The transverse-field Ising model on an elongated square pyramid, at Γ = 0.5

With Pauli matrices on 9 sites, H = C − Γ Σ Xᵢ and C = Σ J ZᵢZⱼ over 16 bonds:
J = −1 on 1–2, 1–4, 1–5, 1–9, 2–3, 2–6, 2–9, 3–4, 3–7, 3–9, 4–8, 4–9, 5–6, 5–8, 6–7, 7–8
Bound the lowest energy E₀.

Bounds are rounded outwards (lower ones down, upper ones up), and the values g(b) are rounded down before they are summed. Errors come from the printed bounds.

C is least, −16, in 2 configurations, such as all up. So −16 − 9×0.5 = −20.5 ≤ E₀ ≤ −16. Give each site half of its bonds' energy, of size at most ½Σ|J|. Xᵢ anticommutes with that, so E₀ ≥ −4×√(0.5² + 1.5²) − 5×√(0.5² + 2²) ≥ −16.633.

No off-diagonal element is positive, so E₀ ≥ min Hψ/ψ over configurations, for any ψ > 0 (Barta). Take ψ = r^(C/2) with r = 0.54. If flipping site i raises C by 2bᵢ, then Hψ/ψ = Σ g(bᵢ) with g(b) = −b/2 − 0.5×0.54ᵇ, which is at least −2.043 at b = 4, −1.579 at 3, −1.146 at 2, −0.77 at 1, −0.5 at 0, −0.426 at −1, −0.715 at −2, −1.676 at −3, −3.881 at −4. The worst configuration at each value of C:
C | configurations | down spins of the worst | Hψ/ψ
−16 | 2 | {} | 5g(4) + 4g(3) ≥ −16.531
−10 | 8 | {5} | 4g(4) + g(3) + g(2) + 2g(1) + g(−3) ≥ −14.113
−8 | 20 | {1} | g(4) + 3g(3) + 3g(2) + g(1) + g(−4) ≥ −14.869
−6 | 16 | {1,5} | g(4) + g(3) + 3g(2) + 2g(1) + g(−1) + g(−2) ≥ −9.741
−4 | 60 | {5,7} | 3g(4) + 2g(2) + 2g(−1) + 2g(−3) ≥ −12.625
−2 | 96 | {2,5} | g(4) + g(3) + 2g(2) + g(1) + g(0) + g(−1) + g(−3) + g(−4) ≥ −13.167
0 | 82 | {1,3} | 2g(3) + 2g(1) + 3g(0) + 2g(−4) ≥ −13.96
2 | 112 | {4,5,6,7} | 2g(2) + g(1) + 2g(0) + 2g(−1) + g(−3) + g(−4) ≥ −10.471
4 | 80 | {2,5,7} | g(4) + g(2) + 2g(0) + g(−1) + 3g(−3) + g(−4) ≥ −13.524
6 | 24 | {2,4,5} | g(3) + 2g(0) + 2g(−1) + g(−2) + g(−3) + 2g(−4) ≥ −13.584
8 | 8 | {1,2,4,5,7} | g(2) + g(−1) + 4g(−2) + 3g(−3) ≥ −9.46
12 | 4 | {2,4,5,7} | g(0) + 2g(−2) + 4g(−3) + 2g(−4) ≥ −16.396
So Barta's bound is E₀ ≥ −16.531.

The eigenvector certifies −16.32357 ≤ E₀ ≤ −16.32356. It has mean X ≈ 0.14, and weight ≈ 0.95 on the 2 minima of C. Optimized Barta and Rayleigh bounds, with sizes counted after symmetry, and errors from that upper end relative to the 0.32356 that it gains below −16:
  log ψ ∝ C (1 parameter): −16.525 (62%) and −16.250 (23%)
  a weight per bond (4 parameters): −16.494 (53%) and −16.268 (17%)
  + ZᵢZⱼ at distance 2 (8 parameters): −16.341 (5.4%) and −16.311 (3.9%)
  + all ZᵢZⱼ (9 parameters): −16.334 (3.2%) and −16.3142 (2.9%)
  + any function of each bᵢ (14 parameters): −16.32432 (0.23%) and −16.32304 (0.16%)
Minimizing ⟨H⟩ subject only to ⟨O†O⟩ ≥ 0 needs no enumeration. It gives −16.377 (17%; 30 moments) with O spanned by 1 and single Paulis, −16.377 (17%; 61 moments) with bond ZZ too and −16.32420 (0.20%; 343 moments, 0.3 s) with all bond strings.

The two simple lower bounds at other fields, each retuned:
Γ | anticommutation ≥ | r | Barta ≥ | E₀ ≤
0.25 | −16.17 | 0.44 | −16.14 | −16.08
1 | −18.40 | 0.66 | −18.10 | −17.30
3 | −31.45 | 0.846 | −30.95 | −28.76
10 | −91.44 | 0.9506 | −91.20 | −90.41